Contact forces on a line: energy bounds for AAB, ABB and AABB with masses 1 : 6

Particles on a continuous line, at zero total momentum, have H = Σpᵢ²/2mᵢ − Σgᵢⱼ δ(xᵢ − xⱼ), with ħ = 1, masses m_A = 1 and m_B = 6, and couplings g_AA = 1, g_AB = 1 and g_BB = 3. Like particles are bosons. Bound the bottom E of the spectrum of AAB, ABB and AABB, and test its stability.

Bounds given as decimals are rounded outwards (lower ones down, upper ones up), and decimal values of ε down. Percentages come from the printed numbers.

Pairs. If the kinetic energy is shared out as Σaᵢⱼpᵢⱼ², with pᵢⱼ conjugate to xᵢ − xⱼ, each attractive pair contributes at least −g²/4a. With μ the reduced mass, the naive a = 1/[2μ(N − 1)], for N particles, drops the pairs' overall motion, and Hall and Post's a = (mᵢ + mⱼ)/(2μΣm) does not. Their optimized version also mixes spectators' momenta into each pᵢⱼ (particles are numbered alphabetically). Percentages are gaps to the best upper bound, relative to its size.
For AAB, the attractive pairs AA and AB get a = (1/2, 7/24) and E ≥ −1/2 + 2 × (−6/7) = −31/14 (50%), or a = (1/4, 49/96) and E ≥ −1 + 2 × (−24/49) = −97/49 (34%). With p₁₂ = (p₁ − p₂)/2 and p₁₃ = (p₁ − p₃)/2 − (1/4)p₂, the shares can be a = (0.5200, 0.4266), rounded down, and E ≥ −1.653 (12%).
For ABB, the attractive pairs AB and BB get a = (7/24, 1/12) and E ≥ 2 × (−6/7) − 27 = −201/7 (89%), or a = (49/156, 2/13) and E ≥ 2 × (−39/49) − 117/8 ≥ −16.22 (6.8%). With p₁₂ = (p₁ − p₂)/2 − (12/25)p₃ and p₂₃ = (p₂ − p₃)/2, the shares can be a = (0.27633, 0.16644), rounded down, and E ≥ −15.33 (0.98%).
For AABB, the attractive pairs AA, AB and BB get a = (1/3, 7/36, 1/18) and E ≥ −3/4 + 4 × (−9/7) − 81/2 = −1299/28 (159%), or a = (1/7, 7/24, 1/7) and E ≥ −7/4 + 4 × (−6/7) − 63/4 = −293/14 (17%). With p₁₂ = (p₁ − p₂)/2, p₁₃ = (p₁ − p₃)/2 − (13/36)p₂ − (17/36)p₄ and p₃₄ = (p₃ − p₄)/2, the shares can be a = (0.29927, 0.23625, 0.16593), rounded down, and E ≥ −18.63 (4.0%).

Orderings. Cut space into the orderings of the particles, and split each contact's g into shares y and y′ for the two orderings that meet there. In one ordering, give the particles numbers u that step up by y from left to right. Completing the squares |∂ᵢΨ + 2mᵢuᵢΨ|², with Σmu shifted to 0, absorbs those shares and leaves the energy ε = −2[Σmu² − (Σmu)²/Σm], so E ≥ min ε. One choice is y = g/2. Another is Barta's, 2mᵢuᵢ = −∂ᵢ ln ψ for ψ = exp(−Σκᵢⱼ|xᵢ − xⱼ|) with κ = μg, and then ε is ψ's local energy. Mirror images are counted together.
For AAB, κ = 1/2 (AA) and 6/7 (AB).
ordering | ε for y = g/2 | 2mu from ψ | its ε
AAB | −31/16 | −19/14, −5/14, 12/7 | −1.230
ABA | −1 | −19/14, 0, 19/14 | −1.842
Halving is limited by AAB, where u = (0, 1/2, 1) and E ≥ −2[25/4 − (13/2)²/8] = −31/16 (31%). Barta's choice is limited by ABA, and gives E ≥ −1.842 (25%).
For ABB, κ = 6/7 (AB) and 9 (BB).
ordering | ε for y = g/2 | 2mu from ψ | its ε
ABB | −213/13 | −12/7, −57/7, 69/7 | −1479/98
BAB | −6 | −69/7, 0, 69/7 | −1587/98
Halving is limited by ABB, where u = (0, 1/2, 2) and E ≥ −2[51/2 − 15²/13] = −213/13 (7.9%). Barta's choice is limited by BAB, and gives E ≥ −1587/98 (6.7%).
For AABB, κ = 1/2 (AA), 6/7 (AB) and 9 (BB).
ordering | ε for y = g/2 | 2mu from ψ | its ε
AABB | −601/28 | −31/14, −17/14, −51/7, 75/7 | −481/28
ABAB | −55/7 | −31/14, −9, 1/2, 75/7 | −529/28
ABBA | −79/4 | −31/14, −9, 9, 31/14 | −18.41
BAAB | −55/4 | −75/7, −1/2, 1/2, 75/7 | −19.39
Halving is limited by AABB, where u = (0, 1/2, 1, 5/2) and E ≥ −2[175/4 − (43/2)²/14] = −601/28 (20%). Barta's choice is limited by BAAB, and gives E ≥ −19.39 (8.2%).

Best shares. Maximizing min ε, with y + y′ ≥ g at each contact, is a convex problem, whose solution is rounded here. The last column compares its multipliers with the orderings' probabilities in the best one-term trial state shown below, each rounded so that they add up to 1. For AAB:
ordering | y | ε | probability
AAB | 0.5, 0.391 | −1.483 | 0.559 / 0.591
ABA | 0.609, 0.609 | −1.484 | 0.441 / 0.409
So E ≥ −1.484, and with six decimals in y, E ≥ −1.4831 (0.60%, 0.05 s).
For ABB:
ordering | y | ε | probability
ABB | 0.205, 1.5 | −15.19 | 0.915 / 0.920
BAB | 0.795, 0.795 | −15.17 | 0.085 / 0.080
So E ≥ −15.19, and with six decimals in y, E ≥ −15.1825 (0.0079%, <0.01 s).
For AABB:
ordering | y | ε | probability
AABB | 0.5, 0.104, 1.5 | −17.93 | 0.443 / 0.482
ABAB | 0.392, 0.896, 0.698 | −17.93 | 0.154 / 0.147
ABBA | 0.302, 1.5, 0.302 | −17.93 | 0.386 / 0.356
BAAB | 0.608, 0.5, 0.608 | −17.92 | 0.017 / 0.015
So E ≥ −17.93, and with six decimals in y, E ≥ −17.927 (0.073%, 0.02 s).

Upper bounds. The state exp(−Σ c × gap between neighbours) is continuous if each rate c depends only on the two groups that the gap separates, and an ordering then has weight Π1/c, as does its mirror image.
For AAB, ψ has c = 19/14 (A|AB) and 12/7 (B|AA), and the weighted mean of its unrounded ε gives E ≤ −1.466. Rates (1.3, 1.8) give −1.4713, and a sum of six such terms gives −1.4743 (0.1 s).
For ABB, ψ has c = 12/7 (A|BB) and 69/7 (B|AB), and the weighted mean of its ε gives E ≤ −759/50. A sum of six such terms gives −15.1813 (0.2 s).
For AABB, ψ has c = 31/14 (A|ABB), 75/7 (B|AAB), 24/7 (AA|BB) and 157/14 (AB|AB), and the weighted mean of its unrounded ε gives E ≤ −17.90. A sum of six such terms gives −17.914 (1.2 s).

Result. The same method bounds the fragments, whose energies are the break-up thresholds. For AAB, −1.4831 ≤ E ≤ −1.4743. The thresholds obey E(AB) ≥ −3/7 and E(AA) ≥ −1/4, so AAB is stable by at least 1.0. For ABB, −15.1825 ≤ E ≤ −15.1813. The thresholds obey E(BB) ≥ −27/2 and E(AB) ≥ −3/7, so ABB is stable by at least 1.6. For AABB, −17.927 ≤ E ≤ −17.914. The thresholds obey E(ABB) ≥ −15.183, E(BB) + E(AA) ≥ −13.750, E(AAB) ≥ −1.484 and E(AB) + E(AB) ≥ −0.858, so AABB is stable by at least 2.7.